Six quantum particles joined as a network of 9 bonds: bounds from springs

Six distinguishable particles of mass 1 move in the two-dimensional continuum at zero total momentum. They are bonded along 12, 13, 15, 16, 23, 26, 34, 36, 45, and H = Σpᵢ²/2mᵢ + Σ_bonds v(r), with ħ = 1. Bound the ground-state energy E for v = −1/r and v = r.

Bounds are rounded outwards (lower ones down, upper ones up), and the constants in their formulas in the safe direction; error margins can move even an exact value by one in its last digit. Percentages come from the printed numbers.

If the kinetic energy is at least Σap², with each p conjugate to its bond, then E is at least the sum of the lowest levels e(a) of ap² + v. The naive split divides each particle's 1/2m equally among its bonds. Any springs kr²/2 on the bonds give a split that wastes nothing: if their ground state has ⟨r²⟩ = D on a bond, then a = kD²/2 and p = Σₗ⟨rₗ·r⟩pₗ/⟨r²⟩ (optimized Hall–Post). In the tables D, a and e are rounded down in turn, and sums count each bond of a row. For k = 1 the normal modes' z = ω² solve (z − 4)(z² − 6z + 6)(z² − 8z + 14) = 0, and are 1.27, 2.59, 4, 4.73, 5.41, so Σω = ΣD ≈ 9.24.
bonds | naive a | D | a
12, 16, 23, 36 | 1/8 + 1/6 = 7/24 | 0.967346 | 0.467879
13 | 1/8 + 1/8 = 1/4 | 0.915800 | 0.419344
15, 34 | 1/8 + 1/4 = 3/8 | 1.131787 | 0.640470
26 | 1/6 + 1/6 = 1/3 | 0.999999 | 0.499999
45 | 1/4 + 1/4 = 1/2 | 1.187484 | 0.705059

For v = −1/r, scaling gives e(a) = −1/a. The best springs obey k ∝ 1/D^(3/2), solved by iteration (0.05 s) and rounded.
bond | naive e | e at k = 1 | tuned k | D | a | e
12 (×4) | −3.429 | −2.138 | 0.94 | 1.0112 | 0.4805 | −2.082
13 | −4.000 | −2.385 | 1 | 0.9704 | 0.4708 | −2.125
15 (×2) | −2.667 | −1.562 | 0.47 | 1.6021 | 0.6031 | −1.659
26 | −3.000 | −2.001 | 0.9 | 1.0425 | 0.4890 | −2.045
45 | −2.000 | −1.419 | 0.39 | 1.8217 | 0.6471 | −1.546
Summing over bonds gives E ≥ −28.050 (naive), −17.481 (k = 1) and −17.362 (tuned k). Parabolas α + 1.2 kr²/2 that touch v lie above it, so envelope theory gives Σα + Σω ≤ −13.021 + 7.928 × √1.2, and E ≤ −4.336. A Gaussian with variances sD has ⟨H⟩ ≤ 1.9820/s − 10.393/√s, so E ≤ −13.624 at s = 0.145. Write it as exp(−ρ²/4s). Any function of this hyperradius ρ sees at most −0.79280∇² − 30.326/ρ in 10 dimensions, the operator that reproduces those terms, so E ≤ −14.321. A sum of 50 Gaussians reaches −15.586 (8.7 s).
Thus −17.362 ≤ E ≤ −15.586. Relative to the best upper bound, the three splits fall short by 80%, 12% and 11%, and the envelope misses by 72%. Tuning the springs closes 6% of the gap left at k = 1.

For v = r, scaling gives e(a) ≥ 1.73721 a^(1/3). The best springs obey k ∝ 1/√D, solved by iteration (0.04 s) and rounded.
bond | naive e | e at k = 1 | tuned k | D | a | e
12 (×4) | 1.152 | 1.34864 | 0.97 | 0.983749 | 0.469364 | 1.35006
13 | 1.094 | 1.30029 | 1 | 0.930762 | 0.433158 | 1.31442
15 (×2) | 1.252 | 1.49744 | 0.88 | 1.200928 | 0.634580 | 1.49284
26 | 1.204 | 1.37882 | 0.96 | 1.017973 | 0.497409 | 1.37643
45 | 1.378 | 1.54618 | 0.85 | 1.278545 | 0.694737 | 1.53860
Summing over bonds gives E ≥ 10.788 (naive), 12.61473 (k = 1) and 12.61537 (tuned k). Parabolas α + 1.05 kr²/2 that touch v lie above it, so envelope theory gives Σα + Σω ≤ 4.579 + 8.926 × √1.05, and E ≤ 13.726. A Gaussian with variances sD has ⟨H⟩ ≤ 2.23135/s + 11.6102 √s, so E ≤ 12.663 at s = 0.529. Functions of its hyperradius see at most −0.892540∇² + 3.76426 ρ in 10 dimensions, so E ≤ 12.649. A sum of 50 Gaussians reaches 12.634 (12 s).
Thus 12.61537 ≤ E ≤ 12.634. Relative to the best upper bound, the three splits fall short by 15%, 0.15% and 0.15%, and the envelope misses by 8.6%. Tuning the springs closes 3% of the gap left at k = 1.